How much charge puts FBe¹²⁺'s 3dδ level at −8?

An electron in ℝ³ has H = −½Δ − λ(9/r_A + 4/r_B) in atomic units, with A and B fixed 1 apart. 3dδ is the lowest level with axial angular momentum 2. We enclose the coupling λ at which its energy is −8.

Bounds are rounded outwards (lower ones down, upper ones up), and the denominator ⟨P·WP⟩ is rounded down. Gaps come from the printed bounds.

Put ξ = r_A+r_B, η = r_B−r_A and ψ = (x+iy)²e^(−2ξ)P(ξ,η), with AB along z. Times 2r_Ar_B, the equation becomes LP = λWP, with W = 13ξ + 5η ≥ 8 and
LP = −(ξ²−1)(P_ξξ − 4P_ξ) − 6ξ(P_ξ − 2P) − (1−η²)(P_ηη − 4P) + 6ηP_η.
L is symmetric for the weight [(ξ²−1)(1−η²)]²e^(−4ξ), under which ξ and η are independent, with ⟨ξ⟩ = 235/124, ⟨ξ²⟩ = 953/248, ⟨ξ³⟩ = 8303/992, ⟨ξ⁴⟩ = 9739/496, ⟨η²⟩ = 1/7, ⟨η⁴⟩ = 1/21, ⟨η⁶⟩ = 5/231, ⟨η⁸⟩ = 5/429 and ⟨η¹⁰⟩ = 1/143.

λ is the lowest eigenvalue of this problem, and Temple's bound needs a floor ρ under the second. The values of 1/λ are the eigenvalues of the attraction relative to −½Δ + 8. For one charge Z they are (1/4)Z times 1/3 (once), 1/4, 1/5, …, from hydrogen's levels at m = 2. By Weyl's inequality, the sum's second is at most A's second plus B's first. So 1/λ₂ ≤ (9/4)(1/4) + (1)(1/3), and ρ = 48/43 will do. Adding the two top ones already gives λ ≥ 12/13.

L acts as
L(1) = 4 + 12ξ − 4η²,
L(η) = 10η + 12ξη − 4η³,
L(η²) = −2 + 18η² + 12ξη² − 4η⁴,
L(ξ) = −4 − 2ξ + 16ξ² − 4ξη²,
L(ξη³) = −6ξη − 4η³ + 22ξη³ + 16ξ²η³ − 4ξη⁵,
so P = 5 + ξ + 6η + 4η² + ξη³ has LP = 8 + 58ξ + 60η + 16ξ² + 66ξη + 52η² + 44ξη² − 28η³ + 22ξη³ − 16η⁴ + 16ξ²η³ − 4ξη⁵ and WP = 65ξ + 25η + 13ξ² + 83ξη + 30η² + 52ξη² + 20η³ + 13ξ²η³ + 5ξη⁴.
Then ⟨P·LP⟩/⟨P·WP⟩ ≈ 1725.61/1677.05, the mean, is between 1.0289 and 1.029, so λ ≤ 1.029. The residual f = LP − 1.03WP is
8 − 8.95ξ + 34.25η + 2.61ξ² − 19.49ξη + 21.1η² − 9.56ξη² − 48.6η³ + 22ξη³ − 16η⁴ + 2.61ξ²η³ − 5.15ξη⁴ − 4ξη⁵.
Averaged over η, f² is about 169.78 − 301.10ξ + 197.61ξ² − 57.730ξ³ + 6.9595ξ⁴, and its exact coefficients give ⟨f²⟩ ≤ 12.0. The variance is at most ⟨f²/W⟩/⟨P·WP⟩, and W ≥ 8 puts that under 12.0/(8×1677.05) ≤ 0.000895. Temple's bound, mean − variance/(ρ − mean), is λ ≥ 1.0289 − 0.000895/(48/43 − 1.029) ≥ 1.018.

Goerisch's device recovers what W ≥ 8 wastes: for any polynomial w, ⟨f²/W⟩ ≤ 2⟨fw⟩ − ⟨Ww²⟩ + ⟨(f−Ww)²⟩/8. From 1.50 at w = 0, the best w of degrees (0,1) in ξ and η gives 1.19 (λ ≥ 1.0207), (1,2) gives 0.677 (λ ≥ 1.0242), (1,4) gives 0.486 (λ ≥ 1.0255), (2,6) gives 0.395 (λ ≥ 1.0262) and (4,8) gives 0.381 (λ ≥ 1.0262).

At w = 0, dropping any term but the 5 from 5 + ξ + 6η + 4η² + ξη³ leaves [0.71, 1.06] without 6η, [0.90, 1.04] without 4η², [0.990, 1.032] without ξ and [1.005, 1.030] without ξη³.

Lehmann's method maximizes Temple's bound over all P of given degrees in ξ and η, still with ρ = 48/43. The small w has the same degrees as P, and the large w, which the gap refers to, one more in ξ and two more in η. Each row raises whichever degree turns out to help more.
degrees | λ ≥ (small w) | λ ≥ (large w) | λ ≤ | gap/λ | time
(0,0) | 0.585 | 0.887 | 1.063 | 17% | 2 ms
(0,1) | 0.919 | 0.990 | 1.036 | 4.5% | 3 ms
(0,2) | 0.993 | 1.016 | 1.031 | 1.5% | 4 ms
(1,2) | 1.0185 | 1.0244 | 1.0289 | 0.44% | 10 ms
(1,3) | 1.02676 | 1.02778 | 1.02846 | 0.066% | 20 ms
(1,4) | 1.02762 | 1.02809 | 1.02844 | 0.034% | 30 ms
(2,4) | 1.028298 | 1.028362 | 1.028404 | 0.0041% | 50 ms
(3,4) | 1.028351 | 1.028383 | 1.028403 | 0.0019% | 0.1 s
(3,5) | 1.0283938 | 1.0283983 | 1.0284017 | 0.00033% | 0.2 s

By scaling, charges 9 and 4 at the distance λ have the energy (−8)/λ². By the virial theorem, distance times energy falls as they part, so FBe¹²⁺ at 1 has 3dδ above (−8)/1.028398 ≥ −7.780.